Charge transfer with three strictly correlated electrons on 5 sites of a square lattice

A finite lattice model has three electrons, at most one per site. The sites are A (0,0), B (1,0), C (3,0), D (4,0), E (3,1):

  A B   C D
        E

The Coulomb pair energy 36/r is rounded to w = 36, 25, 18, 16, 12, 11, 9 at squared distances r² = 1, 2, 4, 5, 9, 10, 16. For 0 ≤ x ≤ 0.85 the mean occupations are ρ = A 0.15 + x, B 0.35, C 1 − x, D 0.55, E 0.95. A plan is a mixture of configurations (lists of occupied sites) with these means, and V(x) is the least mean repulsion of any plan.

The pair energies are
   B  C  D  E
A 36 12  9 11
B    18 12 16
C       36 36
D          25

Lower bounds. For a potential u on the sites, let c be the least of repulsion minus summed u over the 10 configurations. Averaging over a plan gives V(x) ≥ c + Σ u_i ρ_i(x), a line of slope u_A − u_C. Each u below is optimal at the stated x, and a configuration that attains c is in brackets.
1. At x = 0, u = (0, 11, 55, 38, 42) has c = 59 − 97 = −38 (ACE) and Σuρ = 119.65 − 55x, so V ≥ 81.65 − 55x.
2. At x = 0.85, u = (10, 18, 14, 0, 11) has c = 66 − 42 = 24 (ABC) and Σuρ = 32.25 − 4x, so V ≥ 56.25 − 4x.
3. Lines 1 and 2 cross at x ≈ 0.50, where u = (0, 8, 52, 38, 40) has c = 57 − 90 = −33 (ACD) and Σuρ = 113.7 − 52x, so V ≥ 80.7 − 52x.
4. Lines 1 and 3 cross at x ≈ 0.32, where u = (0, 9, 53, 38, 40) has c = 57 − 91 = −34 (ACD) and Σuρ = 115.05 − 53x, so V ≥ 81.05 − 53x.
5. Lines 2 and 3 cross at x ≈ 0.51, where u = (1, 9, 14, 0, 2) has c = 66 − 24 = 42 (ABC) and Σuρ = 19.2 − 13x, so V ≥ 61.2 − 13x.

Upper bounds. At both ends, and wherever the highest line changes, a plan attains it:
x = 0: 0.5 CDE + 0.3 BCE + 0.15 ACE + 0.05 BCD costs 0.5·97 + 0.3·70 + 0.15·59 + 0.05·66 = 81.65.
Lines 1 and 4, x = 0.6/2 = 0.3: 0.45 ACE + 0.3 BDE + 0.2 CDE + 0.05 BCD costs 0.45·59 + 0.3·53 + 0.2·97 + 0.05·66 = 65.15.
Lines 4 and 3, x = 0.35: 0.45 ACE + 0.35 BDE + 0.15 CDE + 0.05 ACD costs 0.45·59 + 0.35·53 + 0.15·97 + 0.05·57 = 62.5.
Lines 3 and 5, x = 19.5/39 = 0.5: 0.45 ACE + 0.35 BDE + 0.15 ADE + 0.05 ACD costs 0.45·59 + 0.35·53 + 0.15·45 + 0.05·57 = 54.7.
Lines 5 and 2, x = 4.95/9 = 0.55: 0.4 ACE + 0.3 BDE + 0.25 ADE + 0.05 ABC costs 0.4·59 + 0.3·53 + 0.25·45 + 0.05·66 = 54.05.
x = 0.85: 0.55 ADE + 0.3 ABE + 0.1 ACE + 0.05 ABC costs 0.55·45 + 0.3·63 + 0.1·59 + 0.05·66 = 52.85.
Mixing neighbouring plans attains it in between, so V is exact throughout. Its greatest sag below its end-to-end chord is 10.01, and relative to that the largest gap was 5.4% with 2 lines and 3.7% with 3 or 4.

At a kink two potentials are optimal, so their difference stops a combination of counts n from fluctuating:
x | slope | in every optimal plan
0.3 | −55 → −53 | n(AD) = 1
0.35 | −53 → −52 | n(BC) = 1
0.5 | −52 → −13 | n(AB) = 1
0.55 | −13 → −4 | n(CD) = 1
For any bias b between −52 and −13, V(x) − bx is least at x = 0.5.